Bounds on ground-state correlations in the spinless t–V model on the stub chain at n = 4/9

Spinless fermions move on an infinite one-dimensional lattice with sites A, B and C in each cell. Each cell's bonds, with the far end's cell offset in brackets, are of two types:
  α (backbone): A–B, B–A(1), with t = 1
  β (stubs): A–C, with t = 1.5
Coordination numbers are 3 for A, 2 for B, and 1 for C.

  H = Σ_bonds [−t T_ij + V n_i n_j],

with T_ij = c†_i c_j + h.c. and n_i = c†_i c_i. Here V = 3. There are n = 4/9 fermions per site, or 4/3 per cell, and e is the ground-state energy per site. What can be proved about ⟨n(A0) n(C0)⟩ and ⟨n(C0)⟩ and about other local means, in any ground state averaged over the translations and point symmetries of H? Sites are named by position, so B1 is site B of cell 1.

Bounds and proved ranges are rounded outwards (lower ends down, upper ends up). Percentages and ratios come from the printed numbers.

The state's expectation values (moments) have the given density, and obey four more kinds of constraint. Minimizing and maximizing a mean over all symmetric moments that do so is a semidefinite program, whose dual certifies the range.

Positivity: ⟨O†O⟩ ≥ 0 for every O on one bond, and for all linear combinations of the following. Operators are taken from windows: those of radius 0 to 8, counted in bonds, around the sites A0 B0 C0 A1 B1 C1 hold 6, 8, 11, 14, …, 26 and 29 sites. The largest supplies c_i. That of radius 6 supplies n_i; c†_i c_j; c_i c_j; ñ_i c_j. Here a pair i, j is a bond; ñ_i = n_i − ½. Adjoints are included. These involve 551 moments and give e ≥ −0.5014.

Energy: a ground state lies below every trial state. Uncorrelated sites, filled at random, have energy 16/27. A Hartree–Fock state in a quadrupled cell (densities that differ by up to 0.76 on equivalent sites) gives e ≤ −0.4274. Matrix-product states of bond dimension 16 and 40 give e ≤ −0.4570 and −0.4610. Large domains of trial states with densities 1/3 and 2/3 give e ≤ −0.4827. So the moments' energy is held below −0.4827.

Stationarity: ⟨[H, O]⟩ = 0 for every number-conserving O. A search among O of low degree gave 25 independent equations with no new moments, raising the bound to −0.4996. Examples follow.
O = c†_i c_j − h.c., with i = B1, j = A1, gives after merging equivalent terms
  −2⟨n(A1)⟩ + 2⟨n(B1)⟩ + 1.5⟨T(B1,C1)⟩ − ⟨T(A1,A2)⟩ + ⟨T(B0,B1)⟩ − 3⟨n(C1) T(A1,B1)⟩ + 3⟨n(A1) T(B1,A2)⟩ − 3⟨n(B0) T(A1,B1)⟩ = 0.
From the best trial state's unrounded means these terms are about −0.71096, 0.78468, 0.23472, −0.02765, 0.04930, −0.29865, 0.27105 and −0.30252, with sum −0.00003. Without stationarity, the moments found at the lowest and highest ⟨n(A0) n(C0)⟩ make it 0.43 and −0.37.
O = c†_i c_j − h.c., with i = C0, j = A0, gives after merging equivalent terms
  −3⟨n(A0)⟩ + 3⟨n(C0)⟩ + 2⟨T(B0,C0)⟩ − 6⟨n(B0) T(A0,C0)⟩ = 0.
From the best trial state's unrounded means these terms are about −1.07, 1.76, 0.31 and −1.00, which cancel to two decimals. Without stationarity, the moments found at the lowest and highest ⟨n(A0) n(C0)⟩ make it −0.02 and −0.09.

Stability: the state is a ground state of H − μN for some chemical potential μ, so ⟨O†[H − μN, O]⟩ ≥ 0. This is imposed for linear combinations of one-site operators from the window of radius 6. Since μ is unknown, they have to conserve N. For Hermitian O it is the sum rule ⟨[O, [H, O]]⟩ ≥ 0:
  O = n(A0) gives 2⟨T(A0,B0)⟩ + 1.5⟨T(A0,C0)⟩ ≥ 0.

The table has the proved ranges as constraints are added, and then as some are weakened again.
constraints | ⟨n(A0) n(C0)⟩ | ⟨n(C0)⟩ | seconds
single bonds and energy | 0.000 to 0.295 | 0.149 to 0.923 | <0.1
positivity and energy | 0.001 to 0.079 | 0.492 to 0.719 | 2
+ stationarity | 0.004 to 0.063 | 0.527 to 0.686 | 2
+ stability | 0.004 to 0.063 | 0.527 to 0.686 | 2
all four, with the mean-field ceiling −0.4274 | 0.000 to 0.116 | 0.448 to 0.759 | 2
no energy ceiling | 0.000 to 0.593 | 0.066 to 0.887 | 2
no energy ceiling and no stability | 0.000 to 0.598 | 0.028 to 0.887 | 2
For ⟨n(A0) n(C0)⟩, stationarity narrows the range by 24%. With no ceiling it is 10 times as wide. For ⟨n(C0)⟩, stationarity narrows the range by 30%. With no ceiling it is 5.2 times as wide.

With all constraints, the proved ranges are these, beside uncertified values.
mean | bonds apart | proved range | best trial state | mean field
⟨n(C0)⟩ | 0 | 0.527 to 0.686 | 0.586 | 0.661
⟨n(A0)⟩ | 0 | 0.315 to 0.413 | 0.355 | 0.304
⟨n(B0)⟩ | 0 | 0.304 to 0.449 | 0.392 | 0.368
⟨T(A0,B0)⟩ | 1 | 0.241 to 0.413 | 0.307 | 0.332
⟨T(A0,C0)⟩ | 1 | 0.580 to 0.787 | 0.719 | 0.715
⟨T(A0,A1)⟩ | 2 | −0.023 to 0.086 | 0.028 | 0.043
⟨T(B0,C0)⟩ | 2 | −0.061 to 0.256 | 0.156 | 0.128
⟨T(B0,B1)⟩ | 2 | −0.311 to 0.434 | 0.049 | 0.165
⟨n(A0) n(C0)⟩ | 1 | 0.004 to 0.063 | 0.016 | 0.041
⟨n(A0) n(B0)⟩ | 1 | 0.010 to 0.046 | 0.033 | 0.055
⟨n(B0) n(C0)⟩ | 2 | 0.262 to 0.362 | 0.327 | 0.274
⟨n(B0) n(B1)⟩ | 2 | 0.126 to 0.377 | 0.313 | 0.117
⟨n(A0) n(A1)⟩ | 2 | 0.090 to 0.260 | 0.166 | 0.091

The ranges prove, for instance, ⟨n(C0)⟩ > ⟨n(A0)⟩, ⟨n(C0)⟩ > ⟨n(B0)⟩, ⟨T(A0,C0)⟩ > ⟨T(A0,B0)⟩ and ⟨n(B0) n(C0)⟩ > ⟨n(A0) n(A1)⟩. They exclude the mean-field value of ⟨n(A0)⟩, ⟨n(A0) n(B0)⟩ and ⟨n(B0) n(B1)⟩. The energy itself is known to 1.6% of the 1.0753 gained over the uncorrelated sites: −0.4996 ≤ e ≤ −0.4827.